Tsirelson's bound for a Bell operator with 5 + 3 observables

Hermitian operators Aᵢ on one system and Bⱼ on another all square to 1. Let E₀ be the least mean of H over all such operators and all states. Does the bound for numbers ±1 still hold?
  (a) H = A₁(B₁ + B₂) + A₂(B₁ + 2B₂ − 3B₃) + A₃(B₁ + B₃) + A₄(3B₂ − 2B₃) + A₅(2B₂ + B₃)
  (b) H = A₁(2B₁ + 2B₂) + A₂(2B₁ − 2B₂ + B₃) + A₃(2B₁ + 2B₃) + A₄(B₂ + 2B₃) + A₅(2B₂ − B₃)
  (c) H = A₁(B₁ + B₂) + A₂(B₁ + B₂ − B₃) + A₃(B₁ − B₃) + A₄(B₂ + B₃) + A₅(B₂ + B₃)

Bounds are rounded outwards (lower ones down, upper ones up). Percentages come from the rounded numbers as printed.

(a) Write H = Σ AᵢCᵢ. With numbers ±1, the best A's give −Σ|Cᵢ|, and B₁ = 1 loses nothing. The signs of the B's give Σ|Cᵢ| = 8 for +++, 14 for ++−, 12 for +−+, 6 for +−−. So classically H ≥ −14.

For operators, with braces for anticommutators,
  C₁² = 2 + {B₁, B₂}
  C₂² = 14 + 2{B₁, B₂} − 3{B₁, B₃} − 6{B₂, B₃}
  C₃² = 2 + {B₁, B₃}
  C₄² = 13 − 6{B₂, B₃}
  C₅² = 5 + 2{B₂, B₃}
Weights are chosen roughly in proportion to 1/√⟨Cᵢ²⟩ at a numerical minimum of ⟨H⟩. The anticommutators cancel or fit into squares: W = 3C₁² + C₂² + 5C₃² + C₄² + 4C₅² = 63 + 5{B₁, B₂} + 2{B₁, B₃} − 4{B₂, B₃} = 77 − [2(−B₁ + 2B₂ + B₃)² + (B₁ − B₂)²] ≤ 77. As ⟨AᵢCᵢ⟩² ≤ ⟨Cᵢ²⟩, Cauchy–Schwarz gives ⟨H⟩² ≤ (1/3 + 1 + 1/5 + 1 + 1/4)·77 = 12859/60, and E₀ ≥ −14.6396.

In a singlet, spin components along unit vectors a and b have the mean product −a·b, so an Aᵢ along Cᵢ gives minus its length. With Pauli matrices Z and X, take B₁ = Z, B₂ = (4/5)Z + (3/5)X, B₃ = −(3/5)Z − (4/5)X. Then
  C₁ = (9/5)Z + (3/5)X, of length 3√10/5
  C₂ = (22/5)Z + (18/5)X, of length 2√202/5
  C₃ = (2/5)Z − (4/5)X, of length 2√5/5
  C₄ = (18/5)Z + (17/5)X, of length √613/5
  C₅ = Z + (2/5)X, of length √29/5
and ⟨H⟩ ≤ −14.5056, which breaks the classical bound.

Hence −14.6396 ≤ E₀ ≤ −14.5056, a gap of 27% of the trial state's violation of the classical bound (14.5056 − 14 = 0.5056).

(b) The signs of the B's give Σ|Cᵢ| = 13 for +++, 9 for ++−, 13 for +−+, 7 for +−−. So classically H ≥ −13.

For operators,
  C₁² = 8 + 4{B₁, B₂}
  C₂² = 9 − 4{B₁, B₂} + 2{B₁, B₃} − 2{B₂, B₃}
  C₃² = 8 + 4{B₁, B₃}
  C₄² = 5 + 2{B₂, B₃}
  C₅² = 5 − 2{B₂, B₃}
Then W = 4C₁² + 3C₂² + 3C₃² + 6C₄² + 5C₅² = 138 + 4{B₁, B₂} + 18{B₁, B₃} − 4{B₂, B₃} = 175 − [(−4B₁ + B₂ + 4B₃)² + 2(B₁ − B₃)²] ≤ 175. So ⟨H⟩² ≤ (1/4 + 1/3 + 1/3 + 1/6 + 1/5)·175 = 2695/12, and E₀ ≥ −14.9862.

Take B₁ = Z, B₂ = X, B₃ = Z. Then
  C₁ = 2Z + 2X, of length 2√2
  C₂ = 3Z − 2X, of length √13
  C₃ = 4Z, of length 4
  C₄ = 2Z + X, of length √5
  C₅ = −Z + 2X, of length √5
and ⟨H⟩ = −4 − 2√2 − 2√5 − √13 ≤ −14.9061, which breaks the classical bound.

Hence −14.9862 ≤ E₀ ≤ −14.9061, a gap of 4.2% of the trial state's violation of the classical bound (14.9061 − 13 = 1.9061).

(c) The signs of the B's give Σ|Cᵢ| = 7 for +++, 7 for ++−, 1 for +−+, 7 for +−−. So classically H ≥ −7.

For operators,
  C₁² = 2 + {B₁, B₂}
  C₂² = 3 + {B₁, B₂} − {B₁, B₃} − {B₂, B₃}
  C₃² = 2 − {B₁, B₃}
  C₄² = 2 + {B₂, B₃}
  C₅² = 2 + {B₂, B₃}
Then W = 4C₁² + 3C₂² + 4C₃² + 4C₄² + 4C₅² = 41 + 7{B₁, B₂} − 7{B₁, B₃} + 5{B₂, B₃} = 61 − [(1/5)(−7B₁ + 5B₂ − 5B₃)² + (1/5)B₁²] ≤ 61. So ⟨H⟩² ≤ (1/4 + 1/3 + 1/4 + 1/4 + 1/4)·61 = 244/3, and E₀ ≥ −9.0185.

Take B₁ = Z, B₂ = (3/5)Z + (4/5)X, B₃ = −(3/5)Z + (4/5)X. Then
  C₁ = (8/5)Z + (4/5)X, of length 4√5/5
  C₂ = (11/5)Z, of length 11/5
  C₃ = (8/5)Z − (4/5)X, of length 4√5/5
  C₄ = (8/5)X, of length 8/5
  C₅ = (8/5)X, of length 8/5
and ⟨H⟩ = −27/5 − 8√5/5 ≤ −8.9777, which breaks the classical bound.

Hence −9.0185 ≤ E₀ ≤ −8.9777, a gap of 2.1% of the trial state's violation of the classical bound (8.9777 − 7 = 1.9777).